Sharing out the kinetic energy in H₅⁴⁺ as a piece of the body-centred cubic lattice

Nuclei 1–5, each of charge 1, are fixed at (0,0,1), (1,1,0), (2,2,1), (3,3,2) and (4,4,1), in units of 1.2/√3. An electron in ℝ³, at distances r₁, …, r₅ from them, has H = −½Δ − 1/r₁ − … − 1/r₅ in atomic units. How well do fragments of fewer than 5 nuclei bound its ground energy E from below?

Bounds are rounded outwards (lower ones down, upper ones up). Gaps, and the percentages of them closed, come from the printed bounds.

The point group C₂h makes the sites within {1,5} and {2,4} equivalent. The distances are
site | to 1 | to 2 | to 3 | to 4 | to 5
1 | 0 | 1.2 | 1.96 | 3.02 | 3.92
2 | 1.2 | 0 | 1.2 | 2.4 | 3.02
3 | 1.96 | 1.2 | 0 | 1.2 | 1.96

If H is an average of Hamiltonians with charges on fewer sites, E is at least the average of their ground energies, since H's ground state is a trial state for each of these fragments. If each fragment's weight is shared among its images under C₂h, it's enough to match the total charges 2 on {1,5}, 2 on {2,4} and 1 on {3}. Single atoms do best with charge 5 each and the weights 2/5, 2/5 and 1/5, which gives E ≥ −12.5. For more sites, a search with linear programs picks weights, and charges in steps of 0.5. Beyond pairs it skips some sets of sites, favouring the most spread out. Pairs are certified in spheroidal coordinates, larger fragments by Birman–Schwinger.

With nearest-neighbour pairs:
−½Δ − 3/r₁ − 2/r₂ (sites 1.2 apart) ≥ −6.257, weight 2/3
−½Δ − 2/r₂ − 3/r₃ (sites 1.2 apart) ≥ −6.257, weight 1/3
The charges add up: (2/3)(3) = 2 on {1,5}; (2/3)(2) + (1/3)(2) = 2 on {2,4}; (1/3)(3) = 1 on {3}. So E ≥ −(2/3)(6.257) − (1/3)(6.257) ≥ −6.257.

With all pairs:
−½Δ − 2.5/r₁ − 2.5/r₃ (sites 1.96 apart) ≥ −4.565, weight 2/5
−½Δ − 2.5/r₁ − 2.5/r₄ (sites 3.02 apart) ≥ −3.976, weight 2/5
−½Δ − 2.5/r₂ − 2.5/r₄ (sites 2.4 apart) ≥ −4.242, weight 1/5
The charges add up: (2/5)(2.5) + (2/5)(2.5) = 2 on {1,5}; (2/5)(2.5) + (1/5)(5) = 2 on {2,4}; (2/5)(2.5) = 1 on {3}. So E ≥ −(2/5)(4.565) − (2/5)(3.976) − (1/5)(4.242) ≥ −4.265.

With triples:
−½Δ − 1.5/r₁ − 1.5/r₂ − 2/r₄ (sites 1.2, 3.02, 2.4 apart) ≥ −3.399, weight 4/13
−½Δ − 1.5/r₁ − 1.5/r₃ − 1.5/r₅ (sites 1.96, 3.92, 1.96 apart) ≥ −2.728, weight 4/13
−½Δ − 2/r₁ − 2/r₃ − 2/r₅ ≥ −4.113, weight 2/13
−½Δ − 2/r₂ − 1/r₃ − 2/r₄ (sites 1.2, 2.4, 1.2 apart) ≥ −3.981, weight 3/13
The charges add up: (4/13)(1.5) + (4/13)(3) + (2/13)(4) = 2 on {1,5}; (4/13)(3.5) + (3/13)(4) = 2 on {2,4}; (4/13)(1.5) + (2/13)(2) + (3/13)(1) = 1 on {3}. So E ≥ −(4/13)(3.399) − (4/13)(2.728) − (2/13)(4.113) − (3/13)(3.981) ≥ −3.437.

With quadruples:
−½Δ − 1/r₁ − 1/r₂ − 1/r₃ − 1.5/r₄ (sites 1.2, 1.96, 3.02, 1.2, 2.4, 1.2 apart) ≥ −3.040, weight 14/27
−½Δ − 1/r₁ − 1/r₂ − 1/r₃ − 1.5/r₅ (sites 1.2, 1.96, 3.92, 1.2, 3.02, 1.96 apart) ≥ −2.682, weight 4/27
−½Δ − 1.5/r₁ − 1/r₂ − 1.5/r₃ − 2/r₅ ≥ −3.897, weight 2/9
−½Δ − 1.5/r₁ − 1.5/r₂ − 1.5/r₄ − 1.5/r₅ (sites 1.2, 3.02, 3.92, 2.4, 3.02, 1.2 apart) ≥ −3.707, weight 1/9
The charges add up: (14/27)(1) + (4/27)(2.5) + (2/9)(3.5) + (1/9)(3) = 2 on {1,5}; (14/27)(2.5) + (4/27)(1) + (2/9)(1) + (1/9)(3) = 2 on {2,4}; (14/27)(1) + (4/27)(1) + (2/9)(1.5) = 1 on {3}. So E ≥ −(14/27)(3.040) − (4/27)(2.682) − (2/9)(3.897) − (1/9)(3.707) ≥ −3.252.

All 5 nuclei together, with 13 Sturmian shells each, give −3.1212 ≤ E ≤ −3.1173 in 1.4 s. Gaps are measured from −3.1173.
fragments | site sets tried | lower | gap/(−E) | previous gap closed | added time
atoms | 3 | −12.5 | 301% | – | –
nearest-neighbour pairs | 2 | −6.257 | 101% | 67% | 0.3 s
all pairs | 6 | −4.265 | 37% | 63% | 0.3 s
triples | 5 | −3.437 | 10% | 72% | 12 s
quadruples | 3 | −3.252 | 4.3% | 58% | 15 s

By weight, the chosen pairs are 2.47 apart, against 2.11 over all 10 pairs. Searching again without one pair and its equivalents takes −4.265 to −4.622 for {1,3}, −4.438 for {2,4} and −4.277 for {1,4}. The pair bound lets each fragment choose its own state, with these uncertified moments:
state | ⟨−½Δ⟩ | ⟨1/r⟩ at 1,5 | ⟨1/r⟩ at 2,4 | ⟨1/r⟩ at 3
{1,3}, charges 2.5, 2.5 | 2.75 | 1.46 | – | 1.46
{1,4}, charges 2.5, 2.5 | 3.01 | 1.40 | 1.40 | –
{2,4}, charges 2.5, 2.5 | 2.87 | – | 1.42 | –
all 5 | 0.97 | 0.569 | 0.870 | 1.21
On average they pay 2.88 of kinetic energy for 7.15 of attraction, where the real state pays 0.97 for 4.1.

The nuclei repel by at least 5.688, so the −4.265 from all pairs, unlike the atoms' bound, puts this geometry above −0.5, the energy of hydrogen and 4 distant bare nuclei.